Power iteration with two-sided bounds for hard-core bosons on two tetrahedra that share an edge

The bonds ⟨ij⟩ are 1–2, 1–3, 1–4, 2–3, 2–4, 3–4, 3–5, 3–6, 4–5, 4–6, 5–6. N bosons, at most one to a site, have H = Σ [V nᵢnⱼ − t(bᵢ†bⱼ + bⱼ†bᵢ)]. Enclose the lowest eigenvalue E₀ for
  (a) N = 2; t = 1; V = 2
  (b) N = 2; t = 1; V = −4
  (c) N = 2; t = 1 on 1–2, 3–4, 5–6 and 2 elsewhere; V = −1
  (d) N = 2; t = 1 on 1–2, 3–4, 5–6 and 2 elsewhere; V = 8 on 1–2, 5–6 and 6 elsewhere

Bounds are rounded outwards (lower ones down, upper ones up). Percentages come from the rounded numbers as printed.

(a) No off-diagonal element is positive, so by Perron–Frobenius some ground state is nonnegative and has every symmetry. Up to the site permutations (1 5 2 6), (1 2) and (3 4), the amplitudes (with their weights) are ψ₁ on 110000 (2), ψ₂ on 101000 (8), ψ₃ on 100010 (4), ψ₄ on 001100 (1). The weight w counts the configurations that share an amplitude. H is symmetric for the squared norm Σ wψ², and ⟨H⟩ = Σ wψ(Hψ)/Σ wψ². On the amplitudes, H acts as
  (Hψ)₁ = 2ψ₁ − 4ψ₂
  (Hψ)₂ = −ψ₁ − 2ψ₃ − ψ₄
  (Hψ)₃ = −4ψ₂ − 2ψ₃
  (Hψ)₄ = −8ψ₂ + 2ψ₄

For any positive ψ, E₀ lies between the least and the greatest ratio Hψ/ψ (Collatz–Wielandt), taken entry by entry. A well-chosen constant minus H amplifies the ground state. Apply 2 − H repeatedly, removing common factors. Each row gives valid bounds, rounded outwards, with the first entry that sets each, and the best are kept:
ψ | Hψ | least ratio | greatest ratio
(1, 1, 1, 1) | (−2, −4, −6, −6) | −6.0000 (ψ₃) | −2.0000 (ψ₁)
(2, 3, 4, 4) | (−8, −14, −20, −16) | −5.0000 (ψ₃) | −4.0000 (ψ₁)
(3, 5, 7, 6) | (−14, −23, −34, −28) | −4.8572 (ψ₃) | −4.6000 (ψ₂)
(20, 33, 48, 40) | (−92, −156, −228, −184) | −4.7500 (ψ₃) | −4.6000 (ψ₁)
(22, 37, 54, 44) | (−104, −174, −256, −208) | −4.7408 (ψ₃) | −4.7027 (ψ₂)
The last ψ has ⟨H⟩ = (−4576 − 51504 − 55296 − 9152)/(968 + 10952 + 11664 + 1936) = −7533/1595 ≤ −4.7228.

Hence −4.7408 ≤ E₀ ≤ −4.7228, a gap of 0.38% of the trial energy's depth below the best unsymmetrized configuration (at 0). Numerically (uncertified) E₀ ≈ −4.7229, so the lower bound has over 99% of the slack.

(b) Now
  (Hψ)₁ = −4ψ₁ − 4ψ₂
  (Hψ)₂ = −ψ₁ − 6ψ₂ − 2ψ₃ − ψ₄
  (Hψ)₃ = −4ψ₂ − 2ψ₃
  (Hψ)₄ = −8ψ₂ − 4ψ₄

Apply −1 − H repeatedly:
ψ | Hψ | least ratio | greatest ratio
(1, 1, 1, 1) | (−8, −10, −6, −12) | −12.0000 (ψ₄) | −6.0000 (ψ₃)
(7, 9, 5, 11) | (−64, −82, −46, −116) | −10.5455 (ψ₄) | −9.1111 (ψ₂)
(57, 73, 41, 105) | (−520, −682, −374, −1004) | −9.5620 (ψ₄) | −9.1219 (ψ₃)
(463, 609, 333, 899) | (−4288, −5682, −3102, −8468) | −9.4194 (ψ₄) | −9.2613 (ψ₁)
The last ψ has ⟨H⟩ = −43397988/4647543 ≤ −9.3378.

Hence −9.4194 ≤ E₀ ≤ −9.3378, a gap of 1.5% of the trial energy's depth below the best unsymmetrized configuration (at −4). Numerically E₀ ≈ −9.3382, so the lower bound has over 99% of the slack.

(c) Now
  (Hψ)₁ = −ψ₁ − 8ψ₂
  (Hψ)₂ = −2ψ₁ − 3ψ₂ − 4ψ₃ − 2ψ₄
  (Hψ)₃ = −8ψ₂ − 2ψ₃
  (Hψ)₄ = −16ψ₂ − ψ₄

Apply 1 − H repeatedly:
ψ | Hψ | least ratio | greatest ratio
(1, 1, 1, 1) | (−9, −11, −10, −17) | −17.0000 (ψ₄) | −9.0000 (ψ₁)
(10, 12, 11, 18) | (−106, −136, −118, −210) | −11.6667 (ψ₄) | −10.6000 (ψ₁)
(116, 148, 129, 228) | (−1300, −1648, −1442, −2596) | −11.3860 (ψ₄) | −11.1351 (ψ₂)
The last ψ has ⟨H⟩ = −3588792/320692 ≤ −11.1907.

Hence −11.3860 ≤ E₀ ≤ −11.1907, a gap of 1.9% of the trial energy's depth below the best unsymmetrized configuration (at −1). Numerically E₀ ≈ −11.1914, so the lower bound has over 99% of the slack.

(d) Now
  (Hψ)₁ = 8ψ₁ − 8ψ₂
  (Hψ)₂ = −2ψ₁ + 4ψ₂ − 4ψ₃ − 2ψ₄
  (Hψ)₃ = −8ψ₂ − 2ψ₃
  (Hψ)₄ = −16ψ₂ + 6ψ₄

Apply 7 − H repeatedly:
ψ | Hψ | least ratio | greatest ratio
(1, 1, 1, 1) | (0, −4, −10, −10) | −10.0000 (ψ₃) | 0.0000 (ψ₁)
(7, 11, 17, 17) | (−32, −72, −122, −74) | −7.1765 (ψ₃) | −4.3529 (ψ₄)
(81, 149, 241, 193) | (−544, −916, −1674, −1226) | −6.9461 (ψ₃) | −6.1476 (ψ₂)
The last ψ has ⟨H⟩ = −3030354/460303 ≤ −6.5833.

Hence −6.9461 ≤ E₀ ≤ −6.5833, a gap of 5.5% of the trial energy's depth below the best unsymmetrized configuration (at 0). Numerically E₀ ≈ −6.5972, so the lower bound has 96% of the slack.